Ground-state positivity for a compass model on a graph of six sites and seven bonds

Each site has a spin ½ with Pauli matrices X, Y, Z, and a string is a product of these. Without a trial state, bound ⟨O⟩ from below in every ground state, for
  (a) H = −3Z₁Z₂ − X₁X₃ − X₂X₄ − Y₃Y₅ − Z₃Z₆ − Z₄Z₅ − Y₄Y₆
    O = Z₁Z₂
  (b) H = Z₁Z₂ + Y₁Y₃ + X₂X₄ + X₃X₅ + Z₃Z₆ + Z₄Z₅ + Y₄Y₆
    O = −Z₃Z₆
  (c) H = −Z₁Z₂ + 3Y₁Y₃ + 3X₂X₄ − 2X₃X₅ − 2Z₃Z₆ − 2Z₄Z₅ − 2Y₄Y₆
    O = −X₂X₄
  (d) H = −4X₁X₂ − Y₁Y₃ − Z₂Z₄ − 4X₃X₅ − 4Z₃Z₆ − Y₄Y₅ − X₄X₆
    O = X₁X₂

Lower bounds are rounded down. Percentages come from the rounded numbers as printed.

(a) No operator A can lower a ground state's energy E₀, so ⟨A†[H, A]⟩ = ⟨A†(H − E₀)A⟩ ≥ 0. Write Re for the Hermitian part. Squares have nonnegative means in any state. Take
  A₁ = 9X₂ + 7iZ₁Y₂
    [H, A₁] = −54iZ₁Y₂ − 42X₂ − 14Y₁Y₂X₃ + 14Z₁Z₂X₄
    Re(A₁†[H, A₁]) = −756 + 780Z₁Z₂ + 98X₁X₃ + 98X₂X₄
  A₂ = 7 − 6Z₁Z₂ − 2X₁X₃ − 2X₂X₄
    A₂² = 93 − 84Z₁Z₂ − 28X₁X₃ − 28X₂X₄ + 8X₁X₂X₃X₄
Let W = 2Re(A₁†[H, A₁]) + 7A₂², and compare it with O term by term:
operator | coefficient in W | in 972·O
Z₁Z₂ | 2·780 + 7·(−84) = 972 | 972
X₁X₃ | 2·98 + 7·(−28) = 0 | 0
X₂X₄ | 2·98 + 7·(−28) = 0 | 0
X₁X₂X₃X₄ | 7·8 = 56 | 0
1 | 2·(−756) + 7·93 = −861 | 0
So 972·O = W + 861 − 56X₁X₂X₃X₄. As ⟨W⟩ ≥ 0 and no string's mean exceeds 1 in size, ⟨O⟩ ≥ (861 − 56)/972 = 805/972 ≥ 0.8281.

Numerically (uncertified) the least mean is 0.949, of which the bound proves 87%.

(b) Take
  A₁ = 5Y₆ + 2iZ₃X₆
    [H, A₁] = −4Y₁X₃X₆ + 4Y₃X₅X₆ − 10iZ₃X₆ − 4Y₆ + 4Z₃Y₄Z₆
    Re(A₁†[H, A₁]) = −40 − 8Y₁Y₃ − 8X₃X₅ − 58Z₃Z₆ − 8Y₄Y₆
  A₂ = 7Y₃ + 3iX₃Z₆ + 5Y₁ − 5iZ₃X₅
    A₂†A₂ = 108 + 42Z₃Z₆ + 70Y₁Y₃ + 70X₃X₅
Let W = 9Re(A₁†[H, A₁]) + A₂†A₂:
operator | in W | in 480·O
Z₃Z₆ | 9·(−58) + 42 = −480 | −480
Y₁Y₃ | 9·(−8) + 70 = −2 | 0
X₃X₅ | 9·(−8) + 70 = −2 | 0
Y₄Y₆ | 9·(−8) = −72 | 0
1 | 9·(−40) + 108 = −252 | 0
So 480·O = W + 252 + 2Y₁Y₃ + 2X₃X₅ + 72Y₄Y₆. Thus ⟨O⟩ ≥ (252 − 2 − 2 − 72)/480 = 11/30 ≥ 0.3666.

Numerically the least mean is 0.647, of which the bound proves 57%.

(c) Take
  A₁ = 5Z₂ + 3iY₂X₄
    [H, A₁] = −6Z₁X₂X₄ − 30iY₂X₄ − 18Z₂ + 12Y₂Y₄Z₅ − 12Y₂Z₄Y₆
    Re(A₁†[H, A₁]) = −180 + 18Z₁Z₂ − 204X₂X₄ + 36Z₄Z₅ + 36Y₄Y₆
  A₂ = 3X₂X₄ − Z₁Z₂ + 2Z₄Z₅ + 2Y₄Y₆ + iZ₁Y₂X₄ + 2iX₂Y₄Z₅ − 2iX₂Z₄Y₆
    A₂†A₂ = 27 − 6Z₁Z₂ − 12Z₄Z₅ − 12Y₄Y₆ + 14X₂X₄
Let W = Re(A₁†[H, A₁]) + 3A₂†A₂:
operator | in W | in 162·O
X₂X₄ | −204 + 3·14 = −162 | −162
Z₁Z₂ | 18 + 3·(−6) = 0 | 0
Z₄Z₅ | 36 + 3·(−12) = 0 | 0
Y₄Y₆ | 36 + 3·(−12) = 0 | 0
1 | −180 + 3·27 = −99 | 0
So 162·O = W + 99. As ⟨W⟩ ≥ 0, ⟨O⟩ ≥ 11/18 ≥ 0.6111.

Numerically the least mean is 0.644, of which the bound proves 95%.

(d) A commutator with H has mean 0 in any eigenstate. Take
  A₁ = 8Z₂ − 8iX₁Y₂ + Y₁Z₂Y₃ + Z₄
    [H, A₁] = 64iX₁Y₂ − 64Z₂ + 16Z₁Y₂Y₃ + 16X₁X₂Z₄ − 8iY₁Z₂Z₃X₅ + 8iY₁Z₂X₃Z₆ − 2iX₄Y₅ + 2iY₄X₆
    Re(A₁†[H, A₁]) = −1024 + 1056X₁X₂ + 64Y₁Y₃ + 64Z₂Z₄ + 8X₃X₅ + 8Z₃Z₆ + 2Y₄Y₅ + 2X₄X₆ + 32Z₁Y₂Y₃Z₄ − 64Z₁X₂Z₃X₅ + 64Z₁X₂X₃Z₆ + 16X₁Y₂X₄Y₅ − 16X₁Y₂Y₄X₆
  i[H, Z₁X₂Y₃]/2 = −4Y₁Y₃ + X₁X₂ + Z₁Y₂Y₃Z₄ + 4Z₁X₂Z₃X₅ − 4Z₁X₂X₃Z₆, whose mean is 0
  i[H, X₁Y₂Z₄]/2 = 4Z₂Z₄ − Z₁Y₂Y₃Z₄ − X₁X₂ + X₁Y₂X₄Y₅ − X₁Y₂Y₄X₆, whose mean is 0
Let W = Re(A₁†[H, A₁]) + 16(i[H, Z₁X₂Y₃]/2) − 16(i[H, X₁Y₂Z₄]/2):
operator | in W | in 1088·O
X₁X₂ | 1056 + 16 − 16·(−1) = 1088 | 1088
Y₁Y₃ | 64 + 16·(−4) = 0 | 0
Z₂Z₄ | 64 − 16·4 = 0 | 0
X₃X₅ | 8 | 0
Z₃Z₆ | 8 | 0
Y₄Y₅ | 2 | 0
X₄X₆ | 2 | 0
Z₁Y₂Y₃Z₄ | 32 + 16 − 16·(−1) = 64 | 0
Z₁X₂Z₃X₅ | −64 + 16·4 = 0 | 0
Z₁X₂X₃Z₆ | 64 + 16·(−4) = 0 | 0
X₁Y₂X₄Y₅ | 16 − 16 = 0 | 0
X₁Y₂Y₄X₆ | −16 − 16·(−1) = 0 | 0
1 | −1024 | 0
So 1088·O = W + 1024 − 8X₃X₅ − 8Z₃Z₆ − 2Y₄Y₅ − 2X₄X₆ − 64Z₁Y₂Y₃Z₄. Thus ⟨O⟩ ≥ (1024 − 8 − 8 − 2 − 2 − 64)/1088 = 235/272 ≥ 0.8639.

Numerically the least mean is 0.978, of which the bound proves 88%.